Young-diagram inequalities for the SU(4) ladder with second-neighbour leg bonds

For each n ∈ ℤ, the sites aₙ and bₙ have four states (colours), P swaps two sites, and

H = Σₙ [2 [P(aₙ, aₙ₊₁) + P(bₙ, bₙ₊₁) + P(aₙ, aₙ₊₂) + P(bₙ, bₙ₊₂)] + P(aₙ, bₙ)].

Bound the ground-state energy per cell, e, in exact rationals.

Bounds are rounded outwards (lower ones down, upper ones up). The gap and percentages come from the printed bounds.

Averaged over n, let x = ⟨P(aₙ, aₙ₊₁) + P(bₙ, bₙ₊₁)⟩/2, y = ⟨P(aₙ, bₙ)⟩ and z = ⟨P(aₙ, aₙ₊₂) + P(bₙ, bₙ₊₂)⟩/2, so that e = 4x + y + 4z. A block here is two groups of sites, with one coupling inside each and one between them. The sum P(A) of all swaps in a group equals Σ(column − row) over the boxes of its Young diagram, which has at most four rows and is written by row lengths. The swaps across are P(A; B) = P(A ∪ B) − P(A) − P(B), and α⊗β → γ gives the diagrams of A, B and A ∪ B. A block's lowest level, averaged over its images under the lattice's symmetries, is a linear inequality on the means, and a linear program combines these.

Single bonds give x ≥ −1, y ≥ −1 and z ≥ −1, so e ≥ −4 − 1 − 4 = −9. Such blocks of three or four gain nothing in x, y and z alone.

Blocks of five sites:
- P(a₁, b₂, a₃, a₄; a₂) is least for [211]⊗[1] → [2111], at −5 + 2 = −3, so 2x + y + z ≥ −3 (the last optimum had −4).
- P(a₁, a₂, b₃, a₅; a₃) is least for [211]⊗[1] → [2111], at −5 + 2 = −3, so x + y + 2z ≥ −3 (was −4).
- P(a₁, a₂, a₄, a₅; a₃) is least for [211]⊗[1] → [2111], at −5 + 2 = −3, so x + z ≥ −3/2 (was −2).
Then e = (1/2)(2x + y + z) + (1/2)(x + y + 2z) + (5/2)(x + z) ≥ −3/2 − 3/2 − 15/4 = −27/4 = −6.75. An optimal point is x = −3/4, y = −3/4, z = −3/4.

Blocks of six sites:
- P(a₁, a₂, b₃, a₄, a₅; a₃) is least for [221]⊗[1] → [2211], at −5 + 2 = −3, tied with [311]⊗[1] → [3111], so 2x + y + 2z ≥ −3 (was −15/4).
Then e = (2x + y + 2z) + 2(x + z) ≥ −3 − 3 = −6. An optimal point is x = −9/10, y = 0, z = −3/5.

All two-group blocks of up to six among nine consecutive sites (ordered a₁, b₁, a₂, …), with 9 unknowns, stay at −6.

From above, take products of antisymmetrized blocks. A swap is −1 inside one, and between blocks its mean is the chance of equal colours. Periods of 1, 2, 3 and 4 cells were searched.
- Single sites, repeated every three cells: give colour 1 to a₁, b₂, colour 2 to b₁, a₂, colour 3 to a₃ and colour 4 to b₃. Then x = 0, y = 0 and z = 0, so e ≤ 0.
- Pairs, repeated every four cells: antisymmetrize a₁a₂ in colours {1, 2}, b₁b₂ in colours {3, 4}, a₃a₄ in colours {3, 4} and b₃b₄ in colours {1, 2}. Then x = (−4×1 + 4×0)/8 = −1/2, y = 0 and z = 0, so e ≤ −2.
- Up to four sites, repeated every four cells: antisymmetrize a₁a₂a₃a₄ in a singlet and b₁b₂b₃b₄ in a singlet. Then x = (−6×1 + 2×1/4)/8 = −11/16, y = 1/4 and z = (−4×1 + 4×1/4)/8 = −3/8, so e ≤ −4.

Numerically, weighted clusters of 8 sites certify e ≥ −7.812 (0.7 s), and a matrix-product state of bond dimension 32 certifies e ≤ −4.128 (28 s). The gap between the rational bounds −6 and −4 is 2.00, about 31% of the best upper bound's depth below the infinite-temperature energy of 2.25.

The matrix-product state has x = −0.754, y = 0.054 and z = −0.292 (uncertified).

With coupling J on the x and z bonds, e = 2Jx + y + 2Jz. The inequalities above give:

J | optimal x, y, z | e ≥
0 to 1 | 0, −1, −1 | −1 − 2J
1 to 4 | −9/10, 0, −3/5 | −3J